Sum-rule bounds on the frontier π polarizability of trans-p-coumaric acid

trans-p-Coumaric acid, C₉H₈O₃, has the SMILES OC(=O)/C=C/c1ccc(O)cc1, whose order numbers its heavy atoms. It is held planar, with these (y, z) in Å: O1 (−1.10, 4.52), C2 (−0.03, 3.67), O3 (1.12, 4.08), C4 (−0.46, 2.26), C5 (0.46, 1.28), C6 (0.23, −0.16), C7 (1.34, −1.03), C8 (1.18, −2.41), C9 (−0.11, −2.97), O10 (−0.34, −4.31), C11 (−1.23, −2.12), C12 (−1.06, −0.75), H on O1 (−0.72, 5.42), H on O10 (0.51, −4.78). The other hydrogens lie on the outer bisectors, with C–H = 1.09 Å. Ĥ is the Coulomb Hamiltonian of 8 of its 14 valence π electrons (78 electrons in all are frozen) in 8 orbitals: π₄² π₅² π₆² π₇² of Hartree–Fock (RHF) in 6-31G, and the lowest 4 of the 5 virtual π combinations closest to the STO-3G space. Its rounded integrals define a finite-basis problem, not the continuum one. Energies are in Eh, with totals counted from E(RHF) = −569.826 Eh. The Fock levels are π₄ −0.481, π₅ −0.413 (28% on C5), π₆ −0.364, π₇ −0.308, π₈ 0.125 (23% on C5), π₉ 0.213 (27% on C12), π₁₀ 0.240 (25% on C2) and π₁₁ 0.349 (27% on C4). Percentages are uncertified weights of orbitals on atoms and, below, of vectors in excitations i → a of the RHF determinant (only the largest are listed).

ψ is the lowest of 1764 ¹A′ states (in Cs). An excited state n, at ω above it, has strength s = |⟨n|Z|ψ⟩|², where Z sums the electrons' coordinates. Bound α_zz = 2Σs/ω, and likewise α_yy, in atomic units, from the sums m_k = Σsωᵏ, which are expectation values in ψ, and a sharp floor under ω. Bounds are rounded outwards. Widths are taken from the printed bounds; other table entries, intermediate steps and diagnostics use unrounded values.

Z takes ψ into 1763 excited ¹A′ states, as 64% π₇ → π₈ and 20% π₆ → π₉. The lowest (86% π₇ → π₈) has ω ≥ Δ = 0.283. Both ψ and Δ come from an untimed diagonalization, and are then verified. The sums are m₀ = 10.4963, m₁ = 3.58853, m₂ = 1.32591 and m₃ = 0.550923. Putting every ω at Δ gives Unsöld's α_zz ≤ 2m₀/Δ = 20.993/0.283 ≈ 74.2. The mean is a₁ = m₁/m₀ = 0.34189, so by convexity α_zz ≥ 20.993/0.34189 ≈ 61.4. With the variance b₁² = m₂/m₀ − a₁² ≈ 0.00944, the worst case is a 2×2 matrix with elements a₁, b₁ and a* that has one level at Δ. That needs a* = 0.283 + 0.00944/(0.34189 − 0.283) ≈ 0.443, so α_zz ≤ 20.993/(0.34189 − 0.00944/0.4432) ≈ 65.5. From m₃ the true element is a₂ ≈ 0.6437, and 20.993/(0.34189 − 0.00944/0.6437) ≈ 64.15 is a lower bound again. In general the sums through m_2k fix k Lanczos steps, and α_zz = 2m₀/(a₁ − b₁²/(a₂ − b₂²/…)). As the derivatives of 1/ω alternate in sign, this is too low when cut off after a_k (Gauss), and too high when closed by the a* that puts a pole at Δ (Radau):
k | a_k | b_k | a* | α_zz ≥ | ≤ | width/middle
1 | 0.3419 | 0.09714 | 0.4432 | 61.4 | 65.5 | 6.5%
2 | 0.6437 | 0.3350 | 0.8428 | 64.15 | 64.92 | 1.2%
3 | 1.038 | 0.3721 | 0.9910 | 64.73 | 64.86 | 0.20%
4 | 1.327 | 0.5278 | 1.113 | 64.819 | 64.842 | 0.035%
5 | 1.640 | 0.6117 | 0.9925 | 64.8332 | 64.8384 | 0.0080%

The 5 steps take 22 ms. At k = 2, Gauss puts the rounded strengths 9.66 at 0.313 and 0.84 at 0.672, and Radau 7.00 at 0.283, 3.43 at 0.448 and 0.06 at 1.097. The uncertified spectrum's main lines are 6.79 at 0.284 (86% π₇ → π₈), 0.224 at 0.373 (37% π₆ → π₈) and 2.35 at 0.432 (65% π₆ → π₉). Radau's pole at Δ gives 76% of its bound, and the real level 74% of α_zz. The upper side has 9.9% of the unrounded slack. The oscillator strengths sum to 2m₁ = 7.18, against 8 active electrons.

Y takes ψ into 1763 excited ¹A′ states, as 24% π₇ → π₉, 15% π₆ → π₁₀ and 11% π₆ → π₈. The lowest (86% π₇ → π₈) has ω ≥ Δ = 0.283. Here m₀ = 6.759, so α_yy ≤ 13.52/0.283 ≈ 47.8, and then:
k | a_k | b_k | a* | α_yy ≥ | ≤ | width/middle
1 | 0.4676 | 0.09130 | 0.3282 | 28.9 | 30.6 | 5.7%
2 | 0.7082 | 0.2846 | 0.4961 | 29.65 | 29.89 | 0.81%
3 | 0.8881 | 0.2940 | 0.5035 | 29.769 | 29.802 | 0.11%

By each table's last row, the difference α_zz − α_yy lies in [35.0312, 35.0694], and its sign is settled at k = 1. At a frequency ν < 0.283, 2/ω becomes 1/(ω − ν) + 1/(ω + ν). At k = 5, the ν² coefficient of α_zz lies in [687.54, 688.49], and α_zz(ν) in:
ν | k = 1 | k = 2 | k = 5
0.085 | [65.4, 71.2] | [69.0, 70.4] | [70.252, 70.268]
0.17 | [81.5, 97.6] | [90.0, 95.5] | [94.81, 94.96]
0.25 | [131, 262] | [172, 248] | [236.1, 243.0]